Raising a 2-RDM bound without knowing the answer: 8 electrons in 7 orbitals of borinic acid with its B–O bond stretched to 1.85 Å

Borinic acid (BH₃O, SMILES BO), with its B–O bond stretched from 1.33 to 1.85 Å. Bond lengths in Å: B–H3 1.17. We keep 8 electrons in 7 localized RHF/6-31G orbitals, and freeze the other 8. Filled in the mean field: 1 = sp(O), 2 = σ(B–H3), 3 = σ(B–O), 4 = p(O). Empty: 5 = p(B), 6 = σ*(B–O), 7 = σ*(B–H3).

H = Σ h_pq E_pq + ½ Σ (pq|rs)(E_pq E_rs − δ_qr E_ps), where E_pq = a_p†a_q + b_p†b_q, and a and b annihilate up and down electrons. Our bounds are for this finite model, defined by these rounded integrals, with h_pq = h_qp, (pq|rs) = (qp|rs) = (rs|pq) and all others zero. Repulsion integrals under 10 were replaced by their mean field. All energies are in millihartree.
h11 = −4450, h22 = −2723, h33 = −4263, h44 = −4070, h55 = −2447, h66 = −3086, h77 = −1949, h12 = −20, h13 = −366, h16 = 56, h17 = 105, h23 = −54, h26 = −170, h27 = −166, h36 = 652, h37 = −2, h45 = 331, h67 = −180
(11|11) = 886, (11|22) = 220, (11|33) = 571, (11|44) = 690, (11|55) = 266, (11|66) = 436, (11|77) = 227, (22|22) = 638, (22|33) = 284, (22|44) = 225, (22|55) = 410, (22|66) = 369, (22|77) = 596, (33|33) = 720, (33|44) = 607, (33|55) = 351, (33|66) = 539, (33|77) = 300, (44|44) = 720, (44|55) = 287, (44|66) = 446, (44|77) = 235, (55|55) = 472, (55|66) = 413, (55|77) = 410, (66|66) = 516, (66|77) = 379, (77|77) = 601
(13|13) = 38, (14|14) = 92, (16|16) = 29, (25|25) = 37, (26|26) = 25, (27|27) = 144, (34|34) = 58, (35|35) = 11, (36|36) = 143, (45|45) = 31, (46|46) = 17, (56|56) = 30, (57|57) = 29, (67|67) = 25
(11|13) = 20, (11|16) = 18, (11|17) = −34, (11|26) = 27, (11|27) = 25, (11|36) = −173, (11|45) = −101, (11|67) = 25, (22|13) = 11, (22|16) = −17, (22|27) = −48, (22|36) = 64, (22|37) = 22, (22|45) = 32, (22|67) = 14, (33|13) = 48, (33|16) = −35, (33|17) = −14, (33|26) = 32, (33|27) = 51, (33|36) = −140, (33|37) = −12, (33|45) = −56, (33|67) = 22, (44|13) = 32, (44|17) = −21, (44|26) = 25, (44|27) = 30, (44|36) = −167, (44|37) = −10, (44|45) = −101, (44|67) = 21, (55|16) = −23, (55|27) = 74, (55|36) = 60, (55|45) = 32, (66|13) = 25, (66|16) = −29, (66|23) = 11, (66|26) = 22, (66|27) = 71, (66|36) = −19, (66|45) = −12, (66|67) = 11, (77|16) = −19, (77|27) = −61, (77|36) = 65, (77|37) = 19, (77|45) = 30, (77|67) = 10
(13|16) = −28, (13|36) = −19, (14|15) = −22, (14|34) = 40, (14|46) = −11, (15|34) = −10, (17|36) = 11, (23|26) = 11, (23|27) = 10, (25|56) = 14, (25|57) = 30, (26|27) = 10, (26|67) = 21, (27|36) = 19, (34|46) = −22, (34|56) = 18, (35|56) = 15, (36|45) = 52, (37|67) = 12, (56|57) = 12

We want a good lower bound on the energy E of the lowest singlet, and will compare with a trial state only at the end. The variational 2-RDM (two-electron reduced density matrix) lower bound, or bootstrap, is a semidefinite program. Its unknowns are the one- and two-body moments (expectation values), and it minimizes ⟨H⟩ under conditions that the true state meets. The moments that it finds, the minimizer, need not be those of any state. They can be taken real, and averaged over spin rotations and the changes of orbitals' signs that leave H unchanged. We start with the sum rules ⟨N⟩ = 8, ⟨E_pq N⟩ = 8⟨E_pq⟩ and ⟨S²⟩ = 0, and with ⟨O†O⟩ ≥ 0 for every O that removes two electrons (the P condition), adds two (Q) or moves one (G). At each step we try further conditions, going on to larger ones, up to a limit, if none gains much. We shortlist them by their results, and from that list keep the cheapest that gains at least two thirds as much as the best.

For orbital 1, say, α1 = a1†a1, β1 = b1†b1, α1′ = 1 − α1, n1 = E11, m1 = 2 − n1, S1 is its spin, and z1, s1 and d1 project on zero, single and double occupation. Numbers are computed in floating point unless they are called proved. Proved bounds are rounded outwards. Unproved energies and gains can be off by 1 in their last digit, as we round them so that they add up. Working uses the printed numbers, an expectation value given without working uses the unrounded moments, and a 0 may be a small number rounded.

Step 1. P, Q and G give −18082.907. We show a few of the moments, rounded, in units of 10⁻⁵.
moment | meaning | minimizer
n6 | electrons in σ*(B–O) | 4717
m3 | holes in σ(B–O) | 4227
n5 | electrons in p(B) | 3415
m3n6 | holes in σ(B–O) times electrons in σ*(B–O) | 6846
m4n5 | holes in p(O) times electrons in p(B) | 3779
m2n7 | holes in σ(B–H3) times electrons in σ*(B–H3) | 3537
S4·S5 | spin correlation of p(O) and p(B) | −1811
S3·S6 | spin correlation of σ(B–O) and σ*(B–O) | −1108
S1·S3 | spin correlation of sp(O) and σ(B–O) | −116
E63E54 | electrons from σ(B–O) to σ*(B–O) and from p(O) to p(B) | −22237
E63² | a pair from σ(B–O) to σ*(B–O) | −21046
E72² | a pair from σ(B–H3) to σ*(B–H3) | −17665

Erdahl's T1 condition is ⟨O†O + OO†⟩ ≥ 0 for any sum O of products of three annihilators. The three-body terms cancel. T2 is like T1, but for products of a creator followed by two annihilators. The negative eigenvalues of the whole T1 matrix, over spin orbitals, add up to −9261 in those units, with most weight on products of the orbitals 256 (10%), 257 (8%), 347 (5%) and 266 (5%). Those of T2 add up to −49768, led by 6†37 (4%), 3†26 (4%), 3†25 (3%) and 2†27 (2%).

To find the numbered tests, we scan thousands of simple inequalities at the minimizer, and pick a few that it breaks, favouring short ones with a large estimated gain.

(1) An odd number of electrons in σ(B–H3), p(B) and σ*(B–H3) leaves a net spin. With Y = m2 − n5 − n7 + 1 and T = S2 + S5 + S7, Y + 2Tz is odd, so its square is at least 1, and averaging over rotations gives 3Y² + 4T² ≥ 3.
⟨Y²⟩ = ⟨1 + 3 m2 − n5 − n7 + 2 z2 + 2 d5 + 2 d7 − 2 m2n5 − 2 m2n7 + 2 n5n7⟩ = 100000 + 3(2113) − 3415 − 1774 + 2(1031) + 2(516) + 2(809) − 2(2179) − 2(3537) + 2(1337) = 97104
⟨T²⟩ = ⟨¾ s2 + ¾ s5 + ¾ s7 + 2 S2·S5 + 2 S2·S7 + 2 S5·S7⟩ = ¾(52) + ¾(2383) + ¾(156) + 2(−7) + 2(−3) + 2(−29) ≈ 1865
⟨3Y² + 4T² − 3⟩ = 3(97104) + 4(1865) − 300000 = −1228, which is impossible.

(2) W = 3 S2·S6 + S2·S5 vanishes unless σ(B–H3) has an unpaired electron. If only orbital 6 has one too, W ≥ −9/4, and if only 5 has, W ≥ −¾. If both have, W is 1 in the quartet and −1 ± ½√7 in the doublets. So, rounding down, W ≥ −(19/8) s2.
⟨(19/8) s2 + 3 S2·S6 + S2·S5⟩ = (19/8)(52) + 3(−86) + (−7) = −141.5, which is impossible.

T2′ extends T2 by letting each of its two squares add its own single annihilators, on any of the same orbitals, to O. Braces limit O to some orbitals. Three sets in braces give the orbitals for each of O's three factors. Doublet or quartet limits O to that spin. We can ask that a few orbitals have a positive reduced density matrix, with only the electron numbers and spins that the other orbitals can complete. Its higher moments are new unknowns, shared with any other condition on those orbitals. Occupation probabilities are only the diagonal of a density matrix: each pattern of up and down electrons on the orbitals gets a nonnegative probability.
A condition's cost is its number of Lagrange multipliers: one for an equation or inequality, and r(r + 1)/2 for each spin block with r rows, which makes 3724 for P, Q and G. Its least eigenvalue is that of its matrix at the current minimizer, in the moments' units, with a row for each distinct product of operators. Its gain is the rise in the bound when we add it and solve again. A density matrix has a row for each allowed state. Higher moments are chosen to make the least eigenvalue as large as possible, even where kept conditions share them.
To search for good orbitals for a type of condition, we estimate the gains of many choices, solve with up to three of the most promising, and list the best. Other candidates may just take the orbitals of a numbered test. In all we solve with 21 conditions, and list 10.
condition | cost | least eigenvalue | gain
(1) alone | 1 | – | 0.063
(2) alone | 1 | – | 0.014
occupation probabilities of {2,5,6} | 36 | −2.0 | 0.012
density matrix of {2,6,7} | 105 | −34 | 0.369
density matrix of {2,5,6} | 105 | −7.0 | 0.148
density matrix of {2,5,7} | 105 | −25 | 0.392
doublet T2 on {2,3,6,7}†{2,7}{2,3,7} | 528 | −280 | 0.305
T2′ on {2,6}†{2,7}{2,3,6,7} | 583 | −167 | 0.213
T2′ on {2,6,7} | 606 | −335 | 0.198
T1 on {2,6,7}{4,5,7}{2,5,6,7} | 616 | −169 | 0.765
We keep T1 on {2,6,7}{4,5,7}{2,5,6,7}, and the bound rises to −18082.142.

Step 2. The unit is now 10⁻⁴. From here on we mostly pick moments that have changed a lot, or that a test below depends on.
moment | meaning | last minimizer | minimizer
m2 | holes in σ(B–H3) | 211 | 208
m2n5 | holes in σ(B–H3) times electrons in p(B) | 218 | 147
n5n7 | electrons in p(B) times electrons in σ*(B–H3) | 134 | 67
E63² | a pair from σ(B–O) to σ*(B–O) | −2105 | −2118
E62m2 | an electron from σ(B–H3) to σ*(B–O), times holes in σ(B–H3) | −5 | −9

The negative eigenvalues of T1 add up to −449, led by 266 (7%), 257 (7%), 267 (6%) and 455 (5%). Those of T2 add up to −2913, led by 6†37 (4%), 3†26 (3%), 6†36 (3%) and 3†27 (3%).

(3) This tests the amplitude for moving an electron from σ(B–H3) to σ*(B–O) with the T2 operators u = b2†a2b5, v = b6†a2b5 and w = a7†a2a5, writing (u,v) for ⟨u†v + vu†⟩.
(u,u) = ⟨α2β2′β5 + α2′β2β5′⟩ = ⟨½ m2 − z2 − ⅔ S2·S5⟩ = ½(208) − 101 − ⅔(−1) ≈ 3.7
(v,v) = ⟨α2β5β6′ + α2′β5′β6⟩ = ⟨½ n5 − ¼ m2n5 + ¼ m2n6 − ¼ n5n6 − ⅓ S2·S5 + ⅓ S2·S6 − ⅓ S5·S6⟩ = ½(324) − ¼(147) + ¼(257) − ¼(228) − ⅓(−1) + ⅓(−6) − ⅓(−2) = 131.5
(w,w) = ⟨α2α5α7′ + α2′α5′α7⟩ = ⟨½ n5 − ¼ m2n5 + ¼ m2n7 − ¼ n5n7 + ⅓ S2·S5 − ⅓ S2·S7 − ⅓ S5·S7⟩ = ½(324) − ¼(147) + ¼(325) − ¼(67) + ⅓(−1) − ⅓(−2) − ⅓(−2) ≈ 191
(u,v) = ⟨b6†b2α2′ − b6†b2β5⟩ = ⟨½ E62m2 − ⅙ E62n5 + ⅙ E52E65⟩ = ½(−9) − ⅙(97) + ⅙(−65) = −31.5
(u,w) = ⟨a7†b5†b2a5⟩ = ⟨⅙ E72n5 + ⅓ E52E75⟩ = ⅙(−3) + ⅓(−29) ≈ −10.2
(v,w) = ⟨a7†b5†b6a5⟩ = ⟨⅙ E76n5 + ⅓ E56E75⟩ = ⅙(48) + ⅓(−35) ≈ −3.7
For O = 14u + 3v + w, (O,O) = 196(3.7) + 9(131.5) + 191 + 84(−31.5) + 28(−10.2) + 6(−3.7) ≈ −854, which is impossible.

The Brillouin conditions are ⟨[H, E_pq]⟩ = 0, which holds in any eigenstate.
We solve with 28 conditions, and list 12.
condition | cost | least eigenvalue | gain
(3) alone | 1 | – | 0.039
(3) with any coefficients | 6 | −3.8 | 0.040
Brillouin conditions | 21 | – | 0.003
T2′ on {2,3} | 81 | −2.1 | 0.001
density matrix of {2,6,7} | 105 | −2.5 | 0.305
T1 on {2,3,6,7} | 220 | −14 | 0.062
doublet T2 on {2,6,7}†{2,7}{2,3,6,7} | 666 | −18 | 0.178
T2′ on {2,6}†{2,3,7}{3,6,7} | 744 | −18 | 0.142
T1 on {1,2,3,6,7} | 875 | −23 | 0.224
density matrix of {2,5,6,7} | 902 | −1.2 | 1.006
doublet T2 on {2,3,6,7}†{2,3,7}{2,3,6,7} | 1830 | −29 | 0.336
T2 on {2,3,4,6,7}†{2,7}{3,5,7} | 1865 | −14 | 0.239
We keep the density matrix of {2,5,6,7}, and the bound rises to −18081.136.

Step 3.
moment | meaning | last minimizer | minimizer
m2m3 | holes in σ(B–H3) times holes in σ(B–O) | 192 | 30
m2n6 | holes in σ(B–H3) times electrons in σ*(B–O) | 257 | 50
n6n7 | electrons in σ*(B–O) times electrons in σ*(B–H3) | 192 | 26
E32 | an electron from σ(B–H3) to σ(B–O) | 34 | 45
E63E45 | electrons from σ(B–O) to σ*(B–O) and from p(B) to p(O) | 412 | 402

The negative eigenvalues of T1 add up to −125, led by 247 (8%), 455 (7%), 366 (6%) and 237 (6%). Those of T2 add up to −599, led by 2†36 (3%), 3†45 (3%), 5†27 (3%) and 7†27 (2%).

We solve with 20 conditions, and list 10.
condition | cost | least eigenvalue | gain
T2′ on {2,3,6} | 606 | −2.7 | 0.008
T2′ on {2,3,7}†{2,3}{6,7} | 606 | −2.2 | 0.013
density matrix of {2,3,6,7} | 902 | −0.16 | 0.252
doublet T2 on {2,3,6,7}†{2,3,7}{2,3,6,7} | 1830 | −3.2 | 0.014
T1 on {1,2,3,5,6,7} | 2695 | −4.1 | 0.146
T2′ on {2,3,6,7} | 2928 | −6.2 | 0.079
quartet T2 on {1,2,3,4,5,6,7}†{2,4,5,6,7}{3,4,5,6,7} | 5565 | −5.1 | 0.219
T2′ on {2,4,5,7}†{2,3,4}{2,5,6,7} | 6450 | −3.0 | 0.068
all of T1 | 6958 | −6.2 | 0.303
T2′ on {2,3,4,5,6,7}†{2,5,6}{2,3,4,5,7} | 16824 | −8.3 | 0.232
The last addition has cut the gain of doublet T2 on {2,3,6,7}†{2,3,7}{2,3,6,7} from 0.336 to 0.014. We keep the density matrix of {2,3,6,7}, and the bound rises to −18080.884.

Step 4. The unit is now 10⁻⁵.
moment | meaning | last minimizer | minimizer
m4 | holes in p(O) | 2635 | 2616
m2m3 | holes in σ(B–H3) times holes in σ(B–O) | 297 | 157
m2n6 | holes in σ(B–H3) times electrons in σ*(B–O) | 500 | 394
m3n5 | holes in σ(B–O) times electrons in p(B) | 1601 | 1484
E64² | a pair from p(O) to σ*(B–O) | −2905 | −3028

The negative eigenvalues of T1 add up to −643, led by 455 (15%), 247 (10%), 467 (7%) and 366 (5%). Those of T2 add up to −3779, led by 3†45 (4%), 4†45 (4%), 5†27 (4%) and 5†36 (4%).

(4) This tests the amplitude for moving a pair from σ(B–O) to p(O) with the T2 operators u = b3†a4a5 and v = b4†a3a5.
(u,u) = ⟨β3′α4α5 + β3α4′α5′⟩ = ⟨½ m4 − ¼ m3m4 + ¼ m3n5 − ¼ m4n5 + ⅓ S3·S4 + ⅓ S3·S5 + ⅓ S4·S5⟩ = ½(2616) − ¼(1427) + ¼(1484) − ¼(3049) + ⅓(−48) + ⅓(39) + ⅓(−1622) ≈ 16.3
(v,v) = ⟨α3β4′α5 + α3′β4α5′⟩ = ⟨½ m3 − ¼ m3m4 − ¼ m3n5 + ¼ m4n5 + ⅓ S3·S4 + ⅓ S3·S5 + ⅓ S4·S5⟩ = ½(4016) − ¼(1427) − ¼(1484) + ¼(3049) + ⅓(−48) + ⅓(39) + ⅓(−1622) ≈ 1499
(u,v) = ⟨−a4†b4†b3a3⟩ = ⟨−½ E43²⟩ = −½(419) = −209.5
For O = 7u + v, (O,O) = 49(16.3) + 1499 + 14(−209.5) ≈ −635, which is impossible.

(5) The spin of p(B) can couple to p(O) only while that holds one electron, and S4·S5 is −¾ in a singlet and ¼ in a triplet. So S4·S5 ≥ −¾ s4.
⟨¾ s4 + S4·S5⟩ = ¾(2153) + (−1622) = −7.25, which is impossible.

We solve with 15 conditions, and list 11.
condition | cost | least eigenvalue | gain
(5) alone | 1 | – | 0.002
density matrix of {4,5} | 15 | −1.3 | 0.003
T2 on {3,4}†{5}{3,4} | 46 | −13 | 0.013
(4) for every choice of orbitals | 210 | – | 0.009
density matrices of {1,4,5}, {3,4,5}, {4,5,6} and {4,5,7} | 420 | −1.7 | 0.058
density matrix of {3,4,5,6} | 902 | −1.6 | 0.101
T2′ on {3,4,5,6} | 2928 | −21 | 0.035
all of T1 | 6958 | −67 | 0.160
quartet T2 on {1,2,3,4,6,7}†{1,3,4,5,6,7}{2,3,4,5,6,7} | 8001 | −32 | 0.148
T2′ on {1,2,3,4,5,6}†{3,4,5}{1,2,3,4,5,6} | 17853 | −69 | 0.145
T2′ on {1,2,3,4,6,7}†{1,2,3,5,6}{1,2,3,4,5,6,7} | 47730 | −126 | 0.510
We keep T2′ on {1,2,3,4,6,7}†{1,2,3,5,6}{1,2,3,4,5,6,7}, and the bound rises to −18080.374.

We stop here, as the conditions have grown too costly.

How much is still missing? The bound has risen by 2.533, while the sum of T2's negative eigenvalues, in units of 10⁻⁴, has gone from −4977 to −16. But that sum can't see what T2 itself misses, so a small one doesn't mean a small gap. To know, we need an upper bound.
A configuration lists the number of electrons in each orbital. The upper bound comes from a trial state, here the lowest singlet eigenvector, at −18080.191. Its main configurations, with their weights rounded down, are 2222000 95.3%, 2211110 1.1%, 2202020 1.1%, 2022002 0.70%, 2221100 0.70%, 2220200 0.14%. So the gap was 2.716 and is now 0.183, with 93% of it closed.

These four additions cost 50150. Leaving out each addition in turn would lose 0.000, 0.039, 0.020 and 0.510. So T1 on {2,6,7}{4,5,7}{2,5,6,7} could now be dropped. For comparison, P, Q and G would leave 1.057 with all of T1 at a cost of 6958, or 0.084 with all of T2′ at a cost of 74781.

For the conditions that we kept, the Lagrange multipliers write H as a constant plus terms with nonnegative expectation values (a sum-of-squares certificate, too long to print). Rounding them and the trial state, checking in exact arithmetic and rounding the result outwards proves −18080.374 ≤ E ≤ −18080.191.
Evaluating the certificate in the trial state shows where the remaining gap is, rounded so as to add up: 0.005 in P, 0.019 in Q, 0.024 in G, 0.024 in the density matrix of {2,5,6,7}, 0.004 in the density matrix of {2,3,6,7} and 0.107 in T2′ on {1,2,3,4,6,7}†{1,2,3,5,6}{1,2,3,4,5,6,7}. The other condition has under 0.001.